Closed-form bounds for a 12-site piece of the square lattice in the Hubbard model

The sites, with one orbital each, lie on a square grid:

 1   2   3   4
 5   6   7   8
     9  10  11  12

The 16 nearest-neighbour bonds are 1–2–3–4, 5–6–7–8, 9–10–11–12, 1–5, 2–6, 3–7, 4–8, 6–9, 7–10 and 8–11. The Hamiltonian is H = −t Σ hᵢⱼ + U Σ nᵢ↑nᵢ↓, where hᵢⱼ = Σσ (c†ᵢσ cⱼσ + h.c.) hops along a bond. Here t = 1 and U = 12, so energies are in units of t.

We bracket E₀, the lowest energy of this finite lattice model with 12 electrons, from the bond graph and its spectrum. Working figures are rounded, while bounds come from interval arithmetic.

Bounds are rounded outwards (lower ones down, upper ones up), and working figures to the nearest. Gaps and percentages come from the printed bounds, and a percentage after “at least” is rounded down.

The graph is bipartite, with the six sites 1, 3, 6, 8, 10 and 12 on one sublattice and six on the other, so by Lieb's theorem the ground state has spin 0. Its adjacency matrix A has two zero eigenvalues, and the others are ±x, where y = x² solves y⁵ − 16y⁴ + 79y³ − 148y² + 96y − 12 = 0. So x = 2.9642, 1.9700, 1.4733, 1 and 0.4027. Dropping the repulsion gives E₀ ≥ −2Σx ≥ −15.621.

At half filling the repulsion equals 6Σ(nᵢ − 1)². Give each site all of its repulsion and half of each hop. Its d neighbours act as one orbital with hopping √d/2, so that star's lowest energy is 3 − √(9 + d). With one of degree 1, four of degree 2, five of degree 3 and two of degree 4, E₀ ≥ −0.1623 − 4×0.3167 − 5×0.4642 − 2×0.6056 = −4.9613.

Langer and Mattis's bound splits H − 36 by spin, into two copies of Tσ + 3Σsᵢ(nᵢσ − ½), where Tσ is one spin's hopping and sᵢ = 2nᵢ,−σ − 1 = ±1 is conserved. With s the diagonal matrix of those signs, each is at least −½tr√(A² + 9 − 3(As + sA)). Changing sign on one sublattice reverses only the last term, so by concavity it can be dropped:
E₀ ≥ 36 − tr√(A² + 9) ≈ 36 − 2(4.2174 + 3.5890 + 3.3422 + 3.1623 + 3.0269) − 2×3 = −4.6756, and the certified bound is E₀ ≥ −4.676.

For upper bounds, let the two spins fill the negative levels of −A with opposite staggered potentials ±Δ. At Δ = 5.8, with ω = √(x² + Δ²), each eigenvalue ±x contributes −x²/ω to the hopping energy and Δ/ω to the total staggered moment.

x | eigenvalues | ω | x²/ω | Δ/ω
2.9642 | 2 | 6.5136 | 1.3489 | 0.8904
1.9700 | 2 | 6.1254 | 0.6336 | 0.9469
1.4733 | 2 | 5.9842 | 0.3627 | 0.9692
1.0000 | 2 | 5.8856 | 0.1699 | 0.9855
0.4027 | 2 | 5.8140 | 0.0279 | 0.9976
0.0000 | 2 | 5.8000 | 0.0000 | 1.0000

The hopping energy is −5.0860, and the moment per site is m = 0.96493. Each site's double occupancy is (1 − mᵢ²)/4, and uneven moments only lower the total, so this spin-density wave's repulsion is at most 36(1 − m²) ≈ 2.4808, and E₀ ≤ −2.605. A self-consistent unrestricted determinant reaches −2.609, with |n↑ − n↓| = 0.99 (12), 0.97 (1, 4, 5, 9), 0.96 (2, 3, 8, 10, 11) and 0.95 (6, 7) on the sites in brackets.

A product of singlets puts the two-electron ground state on 1–5, 2–3, 4–8, 6–9, 7–10 and 11–12 (6 − √40 = −0.3246 each). The other 10 bonds average to zero, so E₀ ≤ −1.947.

With the unrestricted determinant, −4.676 ≤ E₀ ≤ −2.609, a gap of 79% of that state's binding energy from separate sites. A Lanczos vector over 853,776 determinants reaches −3.286, so at least 32% of that gap is on the upper side. Redoing the closed-form constructions at other U gives:

U | E₀ ≥ | ≤ spin-density wave | ≤ product of singlets | gap to the best of these
0.5 | −14.448 | −14.172 | −10.593 | 1.9%
1 | −13.420 | −12.757 | −9.369 | 5.2%
2 | −11.709 | −10.208 | −7.416 | 15%
4 | −9.221 | −6.764 | −4.970 | 36%
8 | −6.287 | −3.804 | −2.832 | 65%
16 | −3.687 | −1.973 | −1.477 | 87%